Bound states of a network with two attractive vertices and one lead

The wires are AC, AH, BE, DF, EG, GH of length 1; AB, AD, CF, DE, EH of length 2. A half-infinite lead starts at A. A continuous ψ has the energy ∫ψ′² + Σαψ(vertex)², with α = −1/2 at B and F; α = 0 at A, D, E and H; α = 3 at C and G. Count the levels λ = −κ² below the continuum, and bound them.

Bounds on λ and κ are rounded outwards (lower ones down, upper ones up).

For given vertex values, named after the vertices, the least energy is approached with ψ linear on the wires and nearly constant on the leads:

3A² + B² + 9C²/2 + 2D² + 3E² + F² + 5G² + 5H²/2 − AB − 2AC − AD − 2AH − 2BE − CF − DE − 2DF − 2EG − EH − 2GH
= (B − A/2 − E)² + (9/2)(C − 2A/9 − F/9)² + (17/18)(F − 2A/17 − 18D/17)² + (16/17)(D − 21A/32 − 17E/32)² + (135/64)(A − 53E/135 − 64H/135)² + (761/540)(E − 540G/761 − 482H/761)² + (3265/761)(G − 1243H/3265)² + (5477/6530)H².

No square is negative, so nothing lies below zero.

Cutting every wire at its midpoint lowers all levels, and forcing ψ = 0 at a vertex's neighbours raises the lowest. Either way, each attractive vertex is left at the centre of a star, whose κ solves one equation.

vertex | cut star | pinned star
B, F | κ[tanh(κ/2) + tanh(κ)] = 1/2, κ ≤ 0.602 | unbound: Σ1/ℓ = 3/2 ≥ 1/2

So the stars only exclude levels below −0.363.

With R the inverse of the zero-energy form's matrix, changing one α by −1/Rᵥᵥ makes that form singular, and a level passes through zero.

vertex | α | Rᵥᵥ | the count becomes
A | 0 | 1.420 | 1 for α < about −0.704
B | −1/2 | 4.373 | 1 for α < about −0.729
C | 3 | 0.4433 | 1 for α < about 0.744
D | 0 | 3.031 | 1 for α < about −0.330
E | 0 | 1.8003 | 1 for α < about −0.555
F | −1/2 | 4.870 | 1 for α < about −0.705
G | 3 | 0.4059 | 1 for α < about 0.536
H | 0 | 1.192 | 1 for α < about −0.839